(A + E)⊗e pseudo-Jahn–Teller model: fifth level of a sector

A level |s⟩ (σz = −1) and two degenerate levels |i⟩ (σz = +1) are mixed by two degenerate vibrations aᵢ. Their number of quanta, N = Σaᵢ†aᵢ, has no cut-off, and in units of one quantum
H = N + 1.5σz + 0.4Σᵢ(|s⟩⟨i| + |i⟩⟨s|)(aᵢ + aᵢ†).
Enclose the fifth-lowest eigenvalue E among the states that H connects to |s⟩ with no quanta.

Bounds are rounded outwards (lower ones down, upper ones up). Gaps come from the printed numbers.

Rotations and reflections leave one state for each N: (Σaᵢ†²)ʲ on the starting state for N = 2j, and Σaᵢ†|i⟩⟨s| on that for N = 2j+1. Raising an |s⟩ state gives Σaᵢaᵢ† = N + 2 as the squared norm, and lowering it gives N. In this chain d(n) = ⟨n|H|n⟩ and β(n) = ⟨n−1|H|n⟩², counting sites from 0.
d(2j) = 2j − 1.5, β(2j) = 0.16(2j).
d(2j+1) = (2j+1) + 1.5 = 2j + 2.5, β(2j+1) = 0.16(2j+2).
Thus d = −1.5, 2.5, 0.5, 4.5, 2.5, 6.5, 4.5, 8.5, … and β = 0, 0.32, 0.32, 0.64, 0.64, 0.96, 0.96, 1.28, ….

For any weight q > 0, a link can lower the energy by at most qψ(n)² + (β/q)ψ(n−1)², by a completed square. So H ≥ diag R, with R(n) = d(n) − q(n) − β(n+1)/q(n+1) and q(0) = 0. For the tail, q(2j) = 0.25(2j) and q(2j+1) = 0.4(2j+2) give
R(2j) = 2j − 1.5 − 0.25(2j) − 0.4 = 1.5j − 1.9,
R(2j+1) = 2j + 2.5 − 0.4(2j+2) − 0.64 = 1.2j + 1.06.
Beyond site 10, R(n) ≥ R(11) = 7.06 ≥ x = 3.873, so there the pivots of H − x, eliminated inwards by p(n) = d(n) − x − β(n+1)/p(n+1), are at least q(n). From q(11) = 4.8, rounding down:
p(10): 4.627 − 1.92/4.8 → 4.227
p(9): 6.627 − 1.6/4.227 → 6.248
p(8): 2.627 − 1.6/6.248 → 2.37
p(7): 4.627 − 1.28/2.37 → 4.086
p(6): 0.627 − 1.28/4.086 → 0.313
p(5): 2.627 − 0.96/0.313 → −0.441
p(4): −1.373 + 0.96/0.441 → 0.803
p(3): 0.627 − 0.64/0.803 → −0.171
p(2): −3.373 + 0.64/0.171 → 0.369
p(1): −1.373 − 0.32/0.369 → −2.241
p(0): −5.373 + 0.32/2.241 → −5.231
With four negative pivots, Sylvester's law of inertia allows at most four levels below x, so E ≥ 3.873.

Cutting the chain after site 10 can only raise each level (Ritz). At x = 3.875, rounding up:
p(10): 4.625 → 4.625
p(9): 6.625 − 1.6/4.625 → 6.28
p(8): 2.625 − 1.6/6.28 → 2.371
p(7): 4.625 − 1.28/2.371 → 4.086
p(6): 0.625 − 1.28/4.086 → 0.312
p(5): 2.625 − 0.96/0.312 → −0.451
p(4): −1.375 + 0.96/0.451 → 0.754
p(3): 0.625 − 0.64/0.754 → −0.223
p(2): −3.375 + 0.64/0.223 → −0.505
p(1): −1.375 + 0.32/0.505 → −0.741
p(0): −5.375 + 0.32/0.741 → −4.943
Five are negative, so E < 3.875.

Likewise, with more digits and enough sites to converge, for levels 1 to 6:
level | uncoupled | lower | upper
1 | −1.5 | −1.5817 | −1.5816
2 | 0.5 | 0.2103 | 0.2104
3 | 2.5 | 2.0317 | 2.0318
4 | 2.5 | 2.7083 | 2.7084
5 | 4.5 | 3.8743 | 3.8744
6 | 4.5 | 4.8844 | 4.8845
Levels 3 and 4 stay at least 0.676 apart.

Levels 4 to 6 have the mean spacing D ≈ 1.09. Each row is a separate certificate, whose pivots keep more digits than the worked ones.
last site kept | lower (pivots) | upper (chain cut there) | gap/D | time
4 | 2.60 (tail) | 4.92 | 2.1 | 3 ms
5 | 2.60 (tail) | 4.87 | 2.1 | 3 ms
7 | 3.867 | 3.905 | 0.035 | 3 ms
8 | 3.8721 | 3.8776 | 0.0050 | 3 ms
10 | 3.874315 | 3.874335 | 1.8e-5 | 3 ms
12 | 3.874324399 | 3.874324425 | 2.4e-8 | 4 ms
(tail): set by the least R further out.

The uncertified eigenvector's largest weights are 80.7% on site 6, 8.2% on site 5 and 6.2% on site 7, with ⟨N⟩ ≈ 5.92 and ⟨σz⟩ ≈ −0.679.